Ground-state bootstrap of a circuit of five Josephson junctions on four islands

Superconducting islands 1, 2, 3 and 4 and the ground, 0, are joined by the junctions 1–3, 1–4 (area 0.5), 2–3, 3–0 (area 0.5) and 3–4 (area 0.5, flux phase π). A junction of the default area, 1, has capacitance C and Josephson energy 1, in units of e²/2C. A further capacitance C joins each of 1–0, 2–0, 3–0 and 4–0. H = 4nᵀc⁻¹n + V, where c is the capacitance matrix in units of C, nⱼ = −i ∂/∂φⱼ counts Cooper pairs, with no cut-off, and
  V = −0.5 cos φ₃ − 0.5 cos(φ₁ − φ₄) − cos(φ₁ − φ₃) − cos(φ₂ − φ₃) + 0.5 cos(φ₃ − φ₄).
Bound the ground energy E₀ on both sides.

Bounds, including derived ones, are rounded outwards (lower ones down, upper ones up). Gaps and growth factors come from the printed numbers.

Here c = [2.5, 0, −1, −0.5; 0, 2, −1, 0; −1, −1, 4, −0.5; −0.5, 0, −0.5, 2], so the charging energy is (108n₁² + 36n₁n₂ + 72n₁n₃ + 72n₁n₄ + 127n₂² + 76n₂n₃ + 28n₂n₄ + 76n₃² + 56n₃n₄ + 124n₄²)/54. The ground state is invariant under (φ₁, φ₂, φ₃, φ₄) → (−φ₁, −φ₂, −φ₃, −φ₄). For an angle θ, write i[H, θ] = 2κm with [θ, m] = i, and V′ = i[m, V]. The stationarity of m sin tθ is the recursion 2κt⟨m cos tθ m⟩ = ⟨V′ sin tθ⟩ − ½κt³⟨cos tθ⟩. For instance, at t = 1:
  θ = φ₁ − φ₄: κ = 80/27, m = 0.45n₁ + 0.025n₂ + 0.05n₃ − 0.55n₄, V′ = 0.025 sin φ₃ + 0.5 sin(φ₁ − φ₄) + 0.4 sin(φ₁ − φ₃) − 0.025 sin(φ₂ − φ₃) − 0.3 sin(φ₃ − φ₄)
    ⟨m cos θ m⟩ = (540 − 3200⟨cos(φ₁ − φ₄)⟩ − 324⟨cos(φ₁ − φ₃)⟩ + 432⟨cos(φ₃ − φ₄)⟩ − 27⟨cos(φ₁ + φ₃ − φ₄)⟩ + 27⟨cos(φ₁ − φ₃ − φ₄)⟩ − 540⟨cos(2φ₁ − 2φ₄)⟩ − 432⟨cos(2φ₁ − φ₃ − φ₄)⟩ + 27⟨cos(φ₁ + φ₂ − φ₃ − φ₄)⟩ + 324⟨cos(φ₁ + φ₃ − 2φ₄)⟩ − 27⟨cos(φ₁ − φ₂ + φ₃ − φ₄)⟩)/12800
  θ = φ₁ − φ₃: κ = 56/27, m = (18n₁ − 5n₂ − 10n₃ + 2n₄)/28, V′ = (−5 sin φ₃ + 8 sin(φ₁ − φ₄) + 28 sin(φ₁ − φ₃) + 5 sin(φ₂ − φ₃) + 6 sin(φ₃ − φ₄))/28
    ⟨m cos θ m⟩ = (756 + 135⟨cos φ₁⟩ − 162⟨cos(φ₁ − φ₄)⟩ − 1568⟨cos(φ₁ − φ₃)⟩ + 135⟨cos(φ₁ − φ₂)⟩ + 216⟨cos(φ₃ − φ₄)⟩ − 135⟨cos(φ₁ − 2φ₃)⟩ − 216⟨cos(2φ₁ − φ₃ − φ₄)⟩ − 756⟨cos(2φ₁ − 2φ₃)⟩ − 135⟨cos(φ₁ + φ₂ − 2φ₃)⟩ + 162⟨cos(φ₁ − 2φ₃ + φ₄)⟩)/6272

For a real periodic F, H is the local energy ε = (H exp F)/exp F plus a positive form in the operators ∂ⱼ − ∂ⱼF. Take
  F = 0.21 cos φ₃ + 0.1 cos(φ₁ − φ₄) + 0.32 cos(φ₁ − φ₃) + 0.29 cos(φ₂ − φ₃) − 0.13 cos(φ₃ − φ₄)
  ∂₁F = −0.1 sin(φ₁ − φ₄) − 0.32 sin(φ₁ − φ₃)
  ∂₂F = −0.29 sin(φ₂ − φ₃)
  ∂₃F = −0.21 sin φ₃ + 0.32 sin(φ₁ − φ₃) + 0.29 sin(φ₂ − φ₃) + 0.13 sin(φ₃ − φ₄)
  ∂₄F = 0.1 sin(φ₁ − φ₄) − 0.13 sin(φ₃ − φ₄)
  ε = (−295347 − 53760 cos φ₁ − 46284 cos φ₂ − 220800 cos φ₃ + 26208 cos φ₄ − 180064 cos(φ₁ − φ₄) − 338240 cos(φ₁ − φ₃) − 37120 cos(φ₁ − φ₂) + 18096 cos(φ₂ − φ₄) − 343400 cos(φ₂ − φ₃) + 33516 cos 2φ₃ + 124640 cos(φ₃ − φ₄) + 3360 cos(φ₁ + φ₃ − φ₄) − 3360 cos(φ₁ − φ₃ − φ₄) + 53760 cos(φ₁ − 2φ₃) + 46284 cos(φ₂ − 2φ₃) − 26208 cos(2φ₃ − φ₄) + 16000 cos(2φ₁ − 2φ₄) + 40960 cos(2φ₁ − φ₃ − φ₄) + 114688 cos(2φ₁ − 2φ₃) − 2320 cos(φ₁ + φ₂ − φ₃ − φ₄) + 37120 cos(φ₁ + φ₂ − 2φ₃) − 24960 cos(φ₁ + φ₃ − 2φ₄) − 39936 cos(φ₁ − 2φ₃ + φ₄) + 2320 cos(φ₁ − φ₂ + φ₃ − φ₄) + 106807 cos(2φ₂ − 2φ₃) − 18096 cos(φ₂ − 2φ₃ + φ₄) + 24336 cos(2φ₃ − 2φ₄))/1080000
A sum of squares proves ε ≥ −1.04, so E₀ ≥ −1.04.

At level L, an operator O combines products of up to L of V's exponentials, and of up to L − 1 with one nⱼ. Every state has ⟨O†O⟩ ≥ 0, and the ground state is stationary and has ⟨O†[H, O]⟩ ≥ 0 too. The least and greatest ⟨H⟩ that they allow bound E₀, by exactly checked semidefinite duals. The gap is from the lower bound to the best trial energy, relative to the energy gained from V, −E₀ ≈ 0.553.

L | operators | lower, from ⟨O†O⟩ alone | lower | upper | gap | seconds
1 | 15 | −0.856 | −0.649 | none | 0.17 | 0.1
2 | 99 | −0.567 | −0.5540 | 1.485 | 0.0027 | 120

Trial states give E₀ ≤ −0.166 (a product state) and E₀ ≤ −0.5525 (all |nⱼ| ≤ 6). The bootstrap's upper bound can't pass about 0.33, the ground energy with n shifted by (0.5, 0.5, 0, 0.5), whose commutators are the same. With constraints left out at level 2:

restriction | lower | distance from the best trial energy grows by
no new operator uses φ₁ − φ₄ | −0.5562 | ×2.5
no new operator uses φ₃ | −0.572 | ×13
no new operator uses φ₃ − φ₄ | −0.5564 | ×2.6

The constraints bound other means too. The last two columns are uncertified.

mean of | certified at level 2, with ⟨H⟩ ≤ the trial energy | an optimum of ⟨O†O⟩ ≥ 0 at level 1 | product state
cos(φ₁ − φ₃) | [0.369, 0.403] | 0.48 | 0.12
cos(φ₁ − φ₄) | [0.071, 0.083] | 0.11 | −0.014

With a flux phase of 0 on junction 3–4 instead, level 2 and a trial state put E₀ in [−0.6510, −0.6486], lower by at least 0.0946. Second-order perturbation theory gives −0.6315, which is provably too low.